Delsarte–Yudin bounds for 23 axes on ℝP³ with the double-Gaussian potential exp(−4r²) − 0.25 exp(−r²)

N = 23 undirected axes in ℝ⁴ act as classical particles. Two at an angle θ have the distance r = sin θ. (As unit quaternions they are orientations of a rigid body, and θ is half the rotation angle.) The energy E sums exp(−4r²) − 0.25 exp(−r²) over all 253 pairs, and E₀ is its minimum. Particles may coincide.

Bounds are rounded outwards (lower ones down, upper ones up). Gaps and the slack on the trial come from the printed bounds, and shares of the slack are rounded so that they add up.

Write exp(−4r²) − 0.25 exp(−r²) as f(t), with t = cos²θ. The zonal polynomials of ℝP³ are P₁ = (4t − 1)/3, P₂ = (16t² − 12t + 1)/5, P₃ = (64t³ − 80t² + 24t − 1)/7, P₄ = (256t⁴ − 448t³ + 240t² − 40t + 1)/9, P₅ = (1024t⁵ − 2304t⁴ + 1792t³ − 560t² + 60t − 1)/11, … By the addition theorem, each structure factor S_k = 1 + (2/23) Σ_pairs P_k(t) is a sum of squares. For h = Σ c_k P_k,
E = 264.5 c₀ − 11.5 h(1) + Σ_pairs (f − h) + 11.5 Σ_(k≥1) c_k S_k,
so E₀ ≥ 264.5 c₀ − 11.5 h(1) if h ≤ f and c₁, c₂, … ≥ 0. Numerically f = −0.0289 + 0.263 P₁ + 0.300 P₂ + 0.151 P₃ + 0.0496 P₄ + 0.0122 P₅ + 0.00242 P₆ + 0.000400 P₇ + (5.67×10⁻⁵) P₈ + … No coefficient with 1 ≤ k ≤ 20 is below −10⁻⁵.

Linear programs find h, and interval arithmetic proves h ≤ f. The dual optimum (uncertified) gives a particle w partners at each contact point t, and its first negative S_k shows the least degree worth trying next.
degree | t (w) with w ≥ 0.01 | f(t) | lower bound | next S_k ≤ −0.002 (k ≤ 20) | seconds
1 | 0.216 (22) | −0.071 | −17.89 | S₂ = −2.7 | 0.05
2 | 0 (10), 0.395 (12) | −0.074, −0.048 | −15.037 | S₃ = −0.52 | 0.04
3 | 0.034 (11.8), 0.428 (10.2) | −0.074, −0.04 | −14.7297 | S₆ = −0.70 | 0.05
6 | 0 (5.7), 0.078 (6.5), 0.432 (9.8) | −0.074, −0.074, −0.039 | −14.7155 | – | 0.04

The best of 300 descents has, numerically, 10 kinds of site, with t from 0.0003 to 0.572. Its S_k start 0.00020, 0.0032, 0.019, 2.5, 0.80, 0.40, 1.1, 1.5. Its verified energy gives −14.7155 ≤ E₀ ≤ −14.6614. Random positions average −7.315, so the correlation energy (the amount that the upper bound saves) is 7.346. Relative to the correlation energy, the gap is 44% at degree 1, 5.1% at 2, 0.93% at 3 and 0.74% at 6.

A short certificate is exactly
h = −0.03687 + 0.2066 P₁ + 0.2014 P₂ + 0.0586 P₃ + 0.002 P₆,
with h ≤ f proved on 13 subintervals. It has h(1) = 0.43173 against f(1) = 0.75, so E₀ ≥ −14.7171. Its slack on the trial is 0.0557. From unrounded values, the S_k supply 53.5% of that, including S₂ (13.1%), S₃ (23.0%) and S₆ (16.5%). The table shares out the rest, assigning the trial's pairs to the nearest local minimum of f − h.
t | P₁, P₂, P₃, P₆ | f | h | pairs | share of slack
0 | −0.333, 0.2, −0.143, 0.077 | −0.07365 | −0.07367 | 91 | 4.1%
0.082 | −0.224, 0.025, 0.066, −0.065 | −0.07440 | −0.07440 | 47 | 5.8%
0.432 | 0.243, −0.24, −0.057, −0.102 | −0.03856 | −0.03856 | 115 | 36.6%

The same h gives E₀ ≥ −0.018435N² − 0.215865N for every N.
N | lower | upper
21 | −12.663 | −12.537
22 | −13.6716 | −13.6190
23 | −14.7171 | −14.6614
24 | −15.7994 | −15.7631
25 | −16.9185 | −16.8375